LiHe⁴⁺ at a bond length of 5, lowest δ state: a moment bootstrap for the energy, and which identities to add

An electron moves around two fixed nuclei on the z axis: A, of charge 3, at z = −2.5, and B, of charge 2, at z = 2.5. Its distances are a from A and b from B. E is the lowest level with angular momentum 2 about the z axis. In atomic units, without the constant Coulomb energy between A and B,
  H = −∇²/2 + V, with V = −3/a − 2/b.
A large variational calculation gives E ≈ −0.873431 (computed), and the continuum for this symmetry starts at 0. The task is to prove a lower bound without a basis set.

Use the prolate spheroidal coordinates λ = (a + b)/5 and μ = (a − b)/5, and let p = λ² − μ², so that λ ≥ 1, −1 ≤ μ ≤ 1 and V = 2μ/(5p) − 2λ/p. The lowest state is unique and has no nodes beyond those that its symmetry forces, so it is χ times a function of λ and μ, where χ = (x + iy)². As ∇²χ = 0, ∇²(χf) = χΔf, where Δf = ∇²f + 2∇χ·∇f/χ. Then
  |∇λ|² = 4(λ² − 1)/(25p), |∇μ|² = 4(1 − μ²)/(25p), ∇λ·∇μ = 0, Δλ = 24λ/(25p), Δμ = −24μ/(25p).

Let ψ be the lowest state, ⟨X⟩ the mean of X with weight |ψ|², and g = ∇ ln(ψ/χ). For any function f, ⟨f(H − E)⟩ = 0, which after integrating by parts reads
  ⟨f|g|²/2 + f(V − E) − Δf/4⟩ = 0.
For any vector field Y, integrating by parts gives
  ⟨Y·g + div Y/2⟩ = 0,
where div includes the weight |χ|², so that div(h∇v) = ∇h·∇v + hΔv. Here Y and ∇f must stay bounded near the charges, have no jumps, and grow at most like a power, so that no boundary term is left. The bootstrap keeps a few of these identities, forgets that they come from a wave function, and allows any probability distribution of the configuration and of g that satisfies them. The bound is the lowest energy of any allowed distribution. An identity that this distribution already satisfies can't improve it alone. One that it violates may not either, if other distributions tie with it. To prove a bound, add the identities with multipliers, so that f and Y become sums. Completing the square in g gives
  ⟨f(V − E) − Δf/4 + div Y/2 − |Y|²/(2f)⟩ ≤ 0, provided that f ≥ 0.
So if the function in these brackets is nowhere negative with E₀ in place of E, then (E − E₀)⟨f⟩ ≥ 0, and E ≥ E₀. “Proved” means that this was verified rigorously for all configurations by Bernstein subdivision. Proved bounds are rounded down, and the gaps and their percentages come from the bounds and E as printed. Limits are for ε → 0⁺, and a vanishing probability can still add to a mean that is large there. The distributions are rounded, so they meet even the kept identities only to within about 3% of their terms.

Each round scans a list of 17 simple identities for single additions, taking each f with its matching Y. It also looks for groups, by adding all the identities up to some degree and, if they gain, dropping the least useful in turn. It sets aside additions that gain too little, are numerically doubtful, or would bring more than 6 new identities or 17 in all. Of the rest it keeps the one with the largest estimate of ln(old gap/new gap)/(n + 1), even if another has a better bound. Here n is the number of identities added, and the gap is to the computed E. Any other additions shown are picked afterwards, and only if their bounds are worse and don't nearly tie. The tests on the distributions also come afterwards, and play no part in the choice.

Start with (1) and (2):
  (1) f = 1: ⟨|g|²⟩/2 + 2⟨μ/p⟩/5 − 2⟨λ/p⟩ − E = 0.
  (2) Y = ∇λ: ⟨∇λ·g⟩ + 12⟨λ/p⟩/25 = 0.
With f = 1 and Y = 5∇λ, E ≥ −2 is proved, which leaves a gap of 1.1 to the computed E.
The allowed distribution with the lowest energy is about this one (computed), which no wave function has:
  probability 1 at λ = 1/ε + 1, μ = 0 (far away, in the midplane), with g = −5∇λ
  probability 3.3ε at λ = 1, μ = ε − 1 (at A), with g = −5∇λ

Round 1. Some of the candidate identities, tested on this distribution with E = −2:
  (3) f = μ: ⟨μ|g|²⟩/2 + 6⟨μ/p⟩/25 − 2⟨λμ/p⟩ + 2⟨μ²/p⟩/5 − E⟨μ⟩ = 0.
    Here the left side is 0 − 0.40 + 3.30 + 0.66 + 0 ≈ 3.56.
  (4) Y = μ∇λ: ⟨μ∇λ·g⟩ + 12⟨λμ/p⟩/25 = 0.
    Here the left side is 0 − 0.792 ≈ −0.792.
  (5) Y = μ²∇μ: ⟨μ²∇μ·g⟩ + 4⟨μ/p⟩/25 − 16⟨μ³/p⟩/25 = 0.
    Here the left side is 0 − 0.26 + 1.06 ≈ 0.80.
  (6) f = λ: ⟨λ|g|²⟩/2 − 6⟨λ/p⟩/25 − 2⟨λ²/p⟩ + 2⟨λμ/p⟩/5 − E⟨λ⟩ = 0.
    Here the left side tends to +∞.
  (7) Y = λ∇λ: ⟨λ∇λ·g⟩ + 14⟨λ²/p⟩/25 − 2⟨1/p⟩/25 = 0.
    Here the left side tends to −∞.
  (8) Y = μ∇μ: ⟨μ∇μ·g⟩ + 2⟨1/p⟩/25 − 14⟨μ²/p⟩/25 = 0.
    Here the left side is 0 + 0.132 − 0.924 ≈ −0.792.
  (9) Y = ∇μ: ⟨∇μ·g⟩ − 12⟨μ/p⟩/25 = 0.
    Here the left side is 0 + 0.792 ≈ 0.792.
Adding identities to those kept so far would give (computed):
  (3) and (4): E ≥ −1.83
  (5): E ≥ −1.39
  (6) and (7): E ≥ −1.84
  (8): E ≥ −0.94
  (9): E ≥ −1.39
Keep (8). With f = 1 and Y = 3.1∇λ − 2.7μ∇μ, E ≥ −0.941 is proved, which leaves a gap of 0.068.
The allowed distribution with the lowest energy is about this one (computed), which no wave function has:
  probability 1 at λ = 1.59, μ = −0.56 (2.6 from A), with g = −3.1∇λ − 1.51∇μ

Round 2. Some of the candidate identities, tested on this distribution with E = −0.941:
  (10) Y = λ∇μ: ⟨λ∇μ·g⟩ − 12⟨λμ/p⟩/25 = 0.
    Here the left side is −0.119 + 0.193 ≈ 0.074.
  (5) as above.
    Here the left side is −0.0235 − 0.0405 + 0.0508 ≈ −0.0132.
  (9) as above.
    Here the left side is −0.075 + 0.121 ≈ 0.046.
  (3) as above.
    Here the left side is −0.329 − 0.061 + 0.804 + 0.057 − 0.527 ≈ −0.056.
  (4) as above.
    Here the left side is 0.192 − 0.193 ≈ −0.001.
Adding identities to those kept so far would give (computed):
  (10): E ≥ −0.901
  (5): E ≥ −0.919
  (9): E ≥ −0.897
  (3) and (4): E ≥ −0.908
Keep (9). With f = 1 and Y = 3∇λ + (1.04 − 1.5μ)∇μ, E ≥ −0.898 is proved, which leaves a gap of 0.025.
The allowed distribution with the lowest energy is about this one (computed), which no wave function has:
  probability 0.95 at λ = 1.62, μ = −0.52 (2.8 from A), with g = −3∇λ − 1.82∇μ
  probability 0.05 at λ = 1.6, μ = 1 (on the axis, 1.5 from B), with g = −3∇λ + 0.46∇μ

Round 3. Some of the candidate identities, tested on this distribution with E = −0.898:
  (3) as above.
    Here the left side is −0.250 − 0.043 + 0.577 + 0.056 − 0.399 ≈ −0.059.
  (4) as above.
    Here the left side is 0.140 − 0.139 ≈ 0.001.
  (10) as above.
    Here the left side is −0.139 + 0.139 ≈ 0.000.
  (5) as above.
    Here the left side is −0.0232 − 0.0284 + 0.0158 ≈ −0.0358.
Adding identities to those kept so far would give (computed):
  (3) and (4): E ≥ −0.8844
  (10): no gain (meaning under about 1% of what is left to gain)
  (5): E ≥ −0.8827
Keep (5). With f = 1 and Y = 2.97∇λ + (1.22 − 1.432μ − 0.48μ²)∇μ, E ≥ −0.883 is proved, which leaves a gap of 0.0096.
The allowed distribution with the lowest energy is about this one (computed), which no wave function has:
  probability 0.84 at λ = 1.63, μ = −0.42 (3.0 from A), with g = −2.97∇λ − 1.74∇μ
  probability 0.089 at λ = 1.63, μ = 0.58 (2.6 from B), with g = −2.97∇λ − 0.23∇μ
  probability 0.071 at λ = 1.6, μ = −1 (on the axis, 1.5 from A), with g = −2.97∇λ − 2.17∇μ

Round 4. Some of the candidate identities, tested on this distribution with E = −0.883:
  (11) Y = μ²∇λ: ⟨μ²∇λ·g⟩ + 12⟨λμ²/p⟩/25 = 0.
    Here the left side is −0.0909 + 0.0918 ≈ 0.0009.
  (3) as above.
    Here the left side is −0.219 − 0.040 + 0.537 + 0.047 − 0.329 ≈ −0.004.
  (4) as above.
    Here the left side is 0.128 − 0.129 ≈ −0.001.
  (6) as above.
    Here the left side is 0.91 − 0.16 − 2.24 − 0.11 + 1.44 ≈ −0.16.
  (7) as above.
    Here the left side is −0.538 + 0.626 − 0.034 ≈ 0.054.
  (10) as above.
    Here the left side is −0.128 + 0.129 ≈ 0.001.
Adding identities to those kept so far would give (computed):
  (11): no gain
  (3) and (4): E ≥ −0.8824
  (6) and (7): E ≥ −0.8819
  (4): no gain
  (3), (4), (6), (7) and (10): E ≥ −0.8777
Keep (3), (4), (6), (7) and (10). Leaving one of them out would give, for example (computed):
  (3), (4), (6) and (7) alone: E ≥ −0.8809
  (3), (4), (6) and (10) alone: E ≥ −0.8824
With f = 1 + 0.936λ − 0.505μ and Y = (2.731 + 3.1λ − 2μ)∇λ + (−1.67 + 2.8λ − 4.26μ − 0.8μ²)∇μ, E ≥ −0.8779 is proved, which leaves a gap of 0.0045.
The allowed distribution with the lowest energy is about this one (computed), which no wave function has:
  probability 0.712 at λ = 1.53, μ = −0.45 (2.7 from A), with g = −3.15∇λ − 1.64∇μ
  probability 0.2 at λ = 1.66, μ = 0.37 (3.2 from B), with g = −3.02∇λ − 0.55∇μ
  probability 0.042 at λ = 2, μ = −1 (on the axis, 2.5 from A), with g = −3.24∇λ − 2.19∇μ
  probability 0.039 at λ = 2.18, μ = −1 (on the axis, 3.0 from A), with g = −3.24∇λ − 2.23∇μ
  probability 0.007 at λ = 2.8, μ = 1 (on the axis, 4.5 from B), with g = −3.02∇λ − 0.36∇μ
  probability 0.07ε at λ = 1/ε + 1, μ = 0 (far away, in the midplane), with g = −3.31∇λ − 2.99∇μ
  probability 0.025ε at λ = 1, μ = ε − 1 (at A), with g = −3.21∇λ − 1.88∇μ

Round 5. Some of the candidate identities, tested on this distribution with E = −0.8779:
  (12) f = λ³: ⟨λ³|g|²⟩/2 + 6⟨λ/p⟩/25 − 24⟨λ³/p⟩/25 − 2⟨λ⁴/p⟩ + 2⟨λ³μ/p⟩/5 − E⟨λ³⟩ = 0.
    Here the left side tends to +∞.
  (13) Y = λ³∇λ: ⟨λ³∇λ·g⟩ + 18⟨λ⁴/p⟩/25 − 6⟨λ²/p⟩/25 = 0.
    Here the left side tends to −∞.
  (14) Y = λ²∇μ: ⟨λ²∇μ·g⟩ − 12⟨λ²μ/p⟩/25 = 0.
    Here the left side is −0.179 + 0.184 ≈ 0.005.
  (11) as above.
    Here the left side is −0.0998 + 0.0895 ≈ −0.0103.
  (15) Y = λμ∇λ: ⟨λμ∇λ·g⟩ + 14⟨λ²μ/p⟩/25 − 2⟨μ/p⟩/25 = 0.
    Here the left side is 0.193 − 0.214 + 0.013 ≈ −0.008.
Adding identities to those kept so far would give (computed):
  (12) and (13): E ≥ −0.8747
  (14): E ≥ −0.8777
  (11): E ≥ −0.8770
  (15): no gain
Keep (12) and (13). With f = 1 + 0.013λ − 0.127μ + 0.0017λ³ and Y = (2.6207 + 0.28λ − 0.4μ − 0.005λ³)∇λ + (1.035 + 0.1λ − 1.622μ − 0.38μ²)∇μ, E ≥ −0.87478 is proved, which leaves a gap of 0.0013.
One more round was tried, but did not end in a better proved bound.

With 12 identities, the gap is 0.12% of the first one, and 0.15% of the binding energy.